Two-mode Dicke model of 4 + 10 qubits

Qubits with Pauli matrices X, Y, Z form groups of N = 4 and 10, and Σₛ sums over group s. They couple to two untruncated modes through q = a + a†, q′ = b + b† and yₛ = ΣₛXᵢ/√Nₛ. In units of a's quantum,
H = a†a + b†b + 0.125Σ₁Zᵢ + 2Σ₂Zᵢ + 0.6qy₁ + 0.25qy₂ − 0.4q′y₁ + 0.2q′y₂.
Enclose the ground energy E over all spin sectors, and ⟨q²⟩.

Bounds are rounded outwards (lower ones down, upper ones up), and product states' energies are rounded up. Gaps come from the printed numbers.

With |A|² = A†A, a†a = |a − a†|²/4 + q²/4 − 1/2, so the commuting coordinates x = (q, q′, y₁, y₂) have the potential xᵀKx/4, with K = [1, 0, 1.2, 0.5; 0, 1, −0.8, 0.4; 1.2, −0.8, 0, 0; 0.5, 0.4, 0, 0]. The qubits' splittings are Δ = 0.25, 4. If each group were an oscillator (Holstein–Primakoff), the squared frequencies would be the eigenvalues of diag(1, 1, 0.25, 4)(K + diag(0, 0, 0.25, 4)), so z⁴ − 18.0625z³ + 31.965z² − 7.48z − 6.6481 = 0 and z ≈ −0.331, 0.900, 1.39, 16.1. A negative root means that ⟨X⟩ = 0 is unstable at large N, so there is no estimate. A product state with ⟨X⟩ = 0.993, 0.049, and each mode in its best Gaussian state, gives E ≤ −22.1315. Ritz's method on 19305 permutation-symmetric states about ⟨X⟩ = 0 gives E ≤ −22.1555, a gain of C ≈ 0.0240.

From below, subtract |A|²/4 for one operator A on each mode and each qubit, as if the ground state were a Gaussian in x.
For a: A = (a − a†) + 0.977q − 0.015q′ + 1.215y₁ + 0.101y₂. Its commutator leaves (0.977 − 1)/2 = −0.0115.
For b: A = (b − b†) − 0.015q + 0.985q′ − 0.783y₁ + 0.08y₂. Its commutator leaves (0.985 − 1)/2 = −0.0075.
For a qubit of group 1: A = −icY + 1.451(X − y₁/√4) + (0.054q − 0.035q′ + 0.106y₁)/√4. Its own X has the weight 1.451 + (0.106 − 1.451)/4 = 1.11475, so c = 0.25/1.11475 ≈ 0.22427 makes the commutator supply 0.125Z. In the sum over the group, Σ(X − y/√N)² = N − y² and its cross terms cancel, so the group costs 4(c² + 1.451²)/4 ≤ 2.1557.
For a qubit of group 2: A = −icY + 2.003(X − y₂/√10) + (0.201q + 0.161q′ − 0.029y₁ + 1.998y₂)/√10. Its own X has the weight 2.003 + (1.998 − 2.003)/10 = 2.0025, so c = 4/2.0025 ≈ 1.9975, and the cost is 10(c² + 2.003²)/4 ≤ 20.0051.
Let W's rows be the linear forms in x that end each A. What is left of K is
K + diag(0, 0, 1.451², 2.003²) − WᵀW = [0.001929, −0.001041, 0.001305, 0.000925; −0.001041, 0.002404, −0.002141, 0.001037; 0.001305, −0.002141, 0.00401, −0.002133; 0.000925, 0.001037, −0.002133, 0.003404].
That is positive semidefinite, with the nonzero pivots 0.0019, 0.0018, 0.0020, 4.7e-4, so E ≥ −0.0115 − 0.0075 − 2.1557 − 20.0051 = −22.1798.

With more digits, and with parts of W left out:
restriction | lower bound | gap/C | time
no x in the modes' A (adiabatic) | −23.132 | 41 | 20 ms
W diagonal | −23.358 | 50 | 20 ms
no q or q′ in the qubits' A | −22.260 | 4.4 | 20 ms
no y in the modes' A | −22.626 | 20 | 20 ms
no restriction | −22.1745 | 0.79 | 20 ms

Re-optimized squares give H + 0.05q² ≥ −21.8795 and H − 0.05q² ≥ −22.6117. Subtracting E ≤ −22.1555 and dividing shows 5.52 ≤ ⟨q²⟩ ≤ 9.124 in the ground state, where a's vacuum has 1.

With one thing changed, and C taken afresh in each row:
change | product state's ⟨X⟩ | its energy | oscillator estimate | E | gap/C
mode–qubit couplings × 0.25 | 0, 0 | −20.50000 | −20.53282 | [−20.53095, −20.53077] | 0.0058
× 0.5 | 0.877, 0.01 | −20.641 | unstable | [−20.716, −20.698] | 0.32
× 0.75 | 0.977, 0.026 | −21.229 | unstable | [−21.279, −21.251] | 1.3
× 1.5 | 0.999, 0.128 | −24.821 | unstable | [−24.881, −24.870] | 0.22
× 2 | 1, 0.28 | −28.833 | unstable | [−28.935, −28.922] | 0.15
each N × 4 | 0.993, 0.049 | −88.526 | unstable | [−88.564, −88.549] | 0.65
each N × 20 | 0.993, 0.049 | −442.631 | unstable | [−442.668, −442.654] | 0.61